A sum of squares for a multi-spin Ising model in a transverse field on an infinite decorated chain of three sites per cell

Each site has a spin ½ with Pauli matrices X, Y, Z, and a string is a product of these. H is the sum of h over all shifts of the site numbers by multiples of 3. Enclose the ground-state energy per cell, e₀, for
  (a) h = 2Z₁Z₂Z₃ + 3Z₂Z₃Z₅Z₆ − 4X₁ − 4X₂ − 4X₃
  (b) h = Z₁Z₂Z₃ + 2Z₂Z₃Z₅Z₆ − 2X₁ − X₂ − X₃
  (c) h = −2Z₁Z₂Z₃ − 2Z₂Z₃Z₅Z₆ − 5X₁ − 5X₂ − 5X₃

Bounds are rounded outwards (lower ones down, upper ones up). Unless stated otherwise, percentages come from the rounded numbers as printed.

(a) Giving each term its own lowest eigenvalue, e₀ ≥ −17. The aim is to write the energy as a constant plus squares A†A, whose means cannot be negative. H is unchanged by shifts. Average the ground state over them, and write ≃ between operators that then have equal means. In A†A, two strings with real coefficients leave a cross term only if they commute, and a relative factor i reverses that. Take
  A₁ = 9 + 2Z₁Z₂Z₃ + 3Z₂Z₃Z₅Z₆ − 4X₂ − 4X₃
    A₁² = 126 + 36Z₁Z₂Z₃ + 54Z₂Z₃Z₅Z₆ − 72X₂ − 72X₃ + 12Z₁Z₅Z₆ + 32X₂X₃
  A₂ = 6 − 6X₁ − Z₁Z₅Z₆
    A₂² = 73 − 72X₁ − 12Z₁Z₅Z₆
Let W = A₁² + A₂², and compare it with the energy term by term:
operator | coefficient in W | in 18h
Z₁Z₂Z₃ | 36 | 36
Z₂Z₃Z₅Z₆ | 54 | 54
X₁ | −72 | −72
X₂ | −72 | −72
X₃ | −72 | −72
Z₁Z₅Z₆ | 12 − 12 = 0 | 0
X₂X₃ | 32 | 0
1 | 126 + 73 = 199 | 0
So 18h ≃ W − 199 − 32X₂X₃. As ⟨W⟩ ≥ 0 and no string's mean exceeds 1 in size, e₀ ≥ (−199 − 32)/18 = −77/6 ≥ −12.8334.

For an upper bound, start from the state with X₁ = X₂ = X₃ = X₄ = X₅ = X₆ = 1, repeated every six sites. With c = cos θ and s = sin θ, U = exp(iθG/2) has U†PU = cP + i·sPG if P anticommutes with G. Apply U, with all its repeats, in turn for
  G = Z₅Z₆Z₈Y₉, c₁ = 40/41, s₁ = −9/41
  G = Z₂Z₃Z₅Y₆, c₂ = 40/41, s₂ = −9/41
Only products of the fixed strings have nonzero means in the starting state, so ⟨Z₁Z₂Z₃⟩ = ⟨Z₄Z₅Z₆⟩ = 0, ⟨Z₂Z₃Z₅Z₆⟩ = c₁s₂ = −360/1681, ⟨X₁⟩ = ⟨X₄⟩ = 1, ⟨X₂⟩ = ⟨X₃⟩ = ⟨X₅⟩ = ⟨X₆⟩ = c₁c₂ = 1600/1681, ⟨Z₅Z₆Z₈Z₉⟩ = s₁c₂ = −360/1681. The terms of h and of its shift by 3 give e₀ ≤ [3·(−360/1681) − 4 − 4·(1600/1681) − 4·(1600/1681) + 3·(−360/1681) − 4 − 4·(1600/1681) − 4·(1600/1681)]/2 ≤ −12.2569.

Hence −12.8334 ≤ e₀ ≤ −12.2569, a gap of 4.7% of the trial energy's depth below the spectrum's mean (at 0). A ring of 12 sites gives −12.473 (uncertified). Of the unrounded lower bound's slack in that ring, in shares rounded to add up, the squares in turn hold 78%, 22%, and the leftover terms 0%.

(b) Term by term, e₀ ≥ −7. Average as before. Take
  A₁ = 4 − 6X₃ + 2iY₁Z₂Z₃ + 5iZ₂Y₃Z₅Z₆
    A₁†A₁ = 81 − 48X₃ − 24Y₁Z₂Y₃ + 60Z₂Z₃Z₅Z₆
  A₂ = 5 + 2Z₁Z₂Z₃ − 4X₁ − iZ₁Z₂Y₃
    A₂†A₂ = 46 + 20Z₁Z₂Z₃ − 40X₁ − 4X₃ + 8Y₁Z₂Y₃
  A₃ = 3 + 2Z₂Z₃Z₅Z₆ − 2X₂
    A₃² = 17 + 12Z₂Z₃Z₅Z₆ − 12X₂
Let W = A₁†A₁ + 3A₂†A₂ + 5A₃²:
operator | in W | in 60h
Z₁Z₂Z₃ | 3·20 = 60 | 60
Z₂Z₃Z₅Z₆ | 60 + 5·12 = 120 | 120
X₁ | 3·(−40) = −120 | −120
X₂ | 5·(−12) = −60 | −60
X₃ | −48 + 3·(−4) = −60 | −60
Y₁Z₂Y₃ | −24 + 3·8 = 0 | 0
1 | 81 + 3·46 + 5·17 = 304 | 0
So 60h ≃ W − 304. As ⟨W⟩ ≥ 0, e₀ ≥ −76/15 ≥ −5.0667.

For an upper bound, take these blocks side by side (unnormalized, with Z = 1 on ↑), repeated every six sites:
  2|↑⟩ + 3|↓⟩ on site 1, with ⟨X₁⟩ = 12/13, ⟨Z₁⟩ = −5/13
  4|↑↑⟩ + |↑↓⟩ + |↓↑⟩ + 4|↓↓⟩ on sites 2 and 3, with ⟨X₂⟩ = ⟨X₃⟩ = 8/17, ⟨Z₂Z₃⟩ = 15/17
  3|↑⟩ + 2|↓⟩ on site 4, with ⟨X₄⟩ = 12/13, ⟨Z₄⟩ = 5/13
  |↑↑⟩ + 4|↑↓⟩ + 4|↓↑⟩ + |↓↓⟩ on sites 5 and 6, with ⟨X₅⟩ = ⟨X₆⟩ = 8/17, ⟨Z₅Z₆⟩ = −15/17
A term's mean is the product of its parts' means in the blocks. The terms of h and of its shift by 3 give e₀ ≤ [(−5/13)·(15/17) + 2·(15/17)·(−15/17) − 2·(12/13) − 8/17 − 8/17 + (5/13)·(−15/17) + 2·(−15/17)·(15/17) − 2·(12/13) − 8/17 − 8/17]/2 ≤ −4.6837.

Hence −5.0667 ≤ e₀ ≤ −4.6837, a gap of 8.2% of the trial energy's depth below the spectrum's mean (at 0). A ring of 12 sites gives −4.786. The squares hold 46%, 8%, 46%.

(c) Term by term, e₀ ≥ −19. Average as before. Take
  A₁ = 4 − 10Z₁Z₂Z₃ − X₂ − X₃ + 10iY₁Z₂Z₃
    A₁†A₁ = 218 − 80Z₁Z₂Z₃ − 8X₂ − 8X₃ − 200X₁ + 2X₂X₃ − 20Y₁Y₂Z₃ − 20Y₁Z₂Y₃
  A₂ = 8 − 2Z₂Z₃Z₅Z₆ − 4X₂ − 4X₃ − iY₁Z₂Z₃
    A₂†A₂ = 101 − 32Z₂Z₃Z₅Z₆ − 64X₂ − 64X₃ + 32X₂X₃ + 8Y₁Y₂Z₃ + 8Y₁Z₂Y₃
Let W = 2A₁†A₁ + 5A₂†A₂:
operator | in W | in 80h
Z₁Z₂Z₃ | 2·(−80) = −160 | −160
Z₂Z₃Z₅Z₆ | 5·(−32) = −160 | −160
X₁ | 2·(−200) = −400 | −400
X₂ | 2·(−8) + 5·(−64) = −336 | −400
X₃ | 2·(−8) + 5·(−64) = −336 | −400
X₂X₃ | 2·2 + 5·32 = 164 | 0
Y₁Y₂Z₃ | 2·(−20) + 5·8 = 0 | 0
Y₁Z₂Y₃ | 2·(−20) + 5·8 = 0 | 0
1 | 2·218 + 5·101 = 941 | 0
So 80h ≃ W − 941 − 64X₂ − 64X₃ − 164X₂X₃. Thus e₀ ≥ (−941 − 64 − 64 − 164)/80 = −15.4125.

For an upper bound, take the state, repeated every three sites:
  7|↑↑↑⟩ + 6|↑↑↓⟩ + 6|↑↓↑⟩ + 7|↑↓↓⟩ + 6|↓↑↑⟩ + 7|↓↑↓⟩ + 7|↓↓↑⟩ + 6|↓↓↓⟩ on sites 1, 2 and 3, with ⟨X₁⟩ = ⟨X₂⟩ = ⟨X₃⟩ = 84/85, ⟨Z₂Z₃⟩ = 0, ⟨Z₁Z₂Z₃⟩ = 13/85
This gives ⟨h⟩ = −2·(13/85) − 5·(84/85) − 5·(84/85) − 5·(84/85) = −1286/85 ≤ −15.1294.

Hence −15.4125 ≤ e₀ ≤ −15.1294, a gap of 1.9% of the trial energy's depth below the spectrum's mean (at 0). A ring of 12 sites gives −15.236. The squares hold 9%, 73%, and the leftover terms 18%.